Quenched free energy of a disordered copolymer at an interface

A directed polymer runs through four layers, and at each step stays, with weight x, or moves to an adjacent one. The new monomer gains the weight u in the first two layers or v in the last two. Steps are independently of type A with (u, v) = (1, 5) or B with (u, v) = (5, 1), with probabilities 2/3 and 1/3, and x = 3 throughout. Bound γ = lim ⟨ln Z⟩/N = −βf per step.

Bounds are rounded outwards (lower ones down, upper ones up), as are the least and greatest ratios below. Gaps come from the printed numbers.

The state is the layer. From the old state (row) to the new (column), the transfer matrices are A = [3 1 0 0; 1 3 5 0; 0 1 15 5; 0 0 5 15] and B = [15 5 0 0; 5 15 1 0; 0 5 3 1; 0 0 1 3].

By Jensen, averaging Z itself bounds γ from above: (2/3)A + (1/3)B = [21 7 0 0; 7 21 11 0; 0 7 33 11; 0 0 11 33]/3 has the characteristic polynomial 81λ⁴ − 2916λ³ + 36495λ² − 187110λ + 326095 and top eigenvalue 15.2714, so γ ≤ 2.7260. Multiplying each type's matrix by some c > 0 only adds ⟨ln c⟩ to γ, but can improve this annealed bound (Morita). Annealing shifts the types' frequencies to 0.857 and 0.143, and c = (3, 5) counters that. It gives [93 31 0 0; 31 93 35 0; 0 31 105 35; 0 0 35 105]/3, with eigenvalue 51.3303, and subtracting (2/3) ln 3 + (1/3) ln 5 leaves γ ≤ 2.6694. Such weights on runs of 2, 3 and 4 steps give 2.6421, 2.6374 and 2.63581. From below, ln Z is convex in the entries' logarithms, so each entry may be replaced by its geometric mean: [5.1299 1.7100 0 0; 1.7100 5.1299 2.9240 0; 0 1.7100 8.7721 2.9240; 0 0 2.9240 8.7721] has eigenvalue 12.1024, and γ ≥ 2.4934.

End the product of matrices with the column e = (1, 1, 4, 2), which doesn't change γ. A step M after the k steps W multiplies Z by a weighted mean of the ratios of WMe's components to We's, whatever came earlier. So the mean logarithms of the least and greatest ratio bound γ.
k = 0: Ae = (4, 24, 71, 50): 4 to 25; Be = (20, 24, 19, 10): 19/4 to 24. So (2/3) ln 4 + (1/3) ln(19/4) ≤ γ ≤ (2/3) ln 25 + (1/3) ln 24, or 1.443 ≤ γ ≤ 3.206.
k = 1: AAe = (36, 431, 1339, 1105): 9 to 221/10; ABe = (84, 187, 359, 245): 49/10 to 21; BAe = (180, 451, 383, 221): 9 to 221/10; BBe = (420, 479, 187, 49): 49/10 to 21. So (2/3) ln 9 + (1/3) ln(49/10) ≤ γ ≤ (2/3) ln(221/10) + (1/3) ln 21, or 1.994 ≤ γ ≤ 3.079.
k = 2: AAAe = (539, 8024, 26041, 23270): 539/36 to 358/17; AABe = (439, 2440, 6797, 5470): 4.950 to 439/36; ABAe = (991, 3448, 7301, 5230): 991/84 to 1046/49; ABBe = (1739, 2792, 3529, 1670): 334/49 to 1739/84; BAAe = (2695, 7984, 7277, 4654): 539/36 to 358/17; BABe = (2195, 3584, 2257, 1094): 4.950 to 439/36; BBAe = (4955, 8048, 3625, 1046): 991/84 to 1046/49; BBBe = (8695, 9472, 3005, 334): 334/49 to 1739/84. The unrounded ratios give 2.319 ≤ γ ≤ 2.928.
k = 3: AAAAe = (9641, 154816, 514989, 479255): 17.886 to 20.596; AAABe = (3757, 41744, 131745, 116035): 4.986 to 6.971; AABAe = (6421, 47840, 139113, 114955): 14.626 to 21.016; AABBe = (8009, 27760, 64077, 42695): 7.805 to 18.244; ABAAe = (16069, 63032, 140409, 106195): 16.214 to 20.305; ABABe = (10169, 24232, 42909, 27695): 5.295 to 10.262; ABBAe = (22913, 47224, 67653, 33815): 13.175 to 20.249; ABBBe = (35557, 52136, 56217, 20035): 11.997 to 961/47; BAAAe = (48205, 149096, 141513, 95851): 17.886 to 20.596; BAABe = (18785, 45592, 38061, 23207): 4.986 to 6.971; BABAe = (32105, 63976, 44373, 22991): 14.626 to 21.016; BABBe = (40045, 54104, 26217, 8539): 7.805 to 18.244; BBAAe = (80345, 140512, 66405, 21239): 16.214 to 20.305; BBABe = (50845, 66992, 25785, 5539): 5.295 to 10.262; BBBAe = (114565, 149120, 52161, 6763): 13.175 to 20.249; BBBBe = (177785, 188560, 56709, 4007): 11.997 to 961/47. The unrounded ratios give 2.461 ≤ γ ≤ 2.804.

Gaps are relative to the plain annealed bound's excess over the last row's midpoint, 0.0910.
k | sequences | γ ≥ | γ ≤ | gap | time
3 | 16 | 2.461 | 2.804 | 377% | <0.01 s
4 | 32 | 2.535 | 2.734 | 219% | <0.01 s
5 | 64 | 2.576 | 2.694 | 130% | <0.01 s
6 | 128 | 2.600 | 2.670 | 77% | <0.01 s
7 | 256 | 2.614 | 2.656 | 46% | <0.01 s
8 | 512 | 2.623 | 2.648 | 27% | <0.01 s
10 | 2,048 | 2.6307 | 2.6394 | 9.6% | 0.01 s
12 | 8,192 | 2.6335 | 2.6366 | 3.4% | 0.05 s
14 | 32,768 | 2.6344 | 2.6356 | 1.3% | 0.2 s
16 | 131,072 | 2.63481 | 2.63521 | 0.44% | 0.9 s
18 | 524,288 | 2.63494 | 2.63509 | 0.16% | 3 s

The periodic chain ABA = [180 141 165 5; 165 273 670 165; 105 326 1365 705; 25 105 825 900] grows at 2.5434 per step, below γ. Long pure stretches, with eigenvalues 20.1484 and 20.1484, give 3.0031, above γ.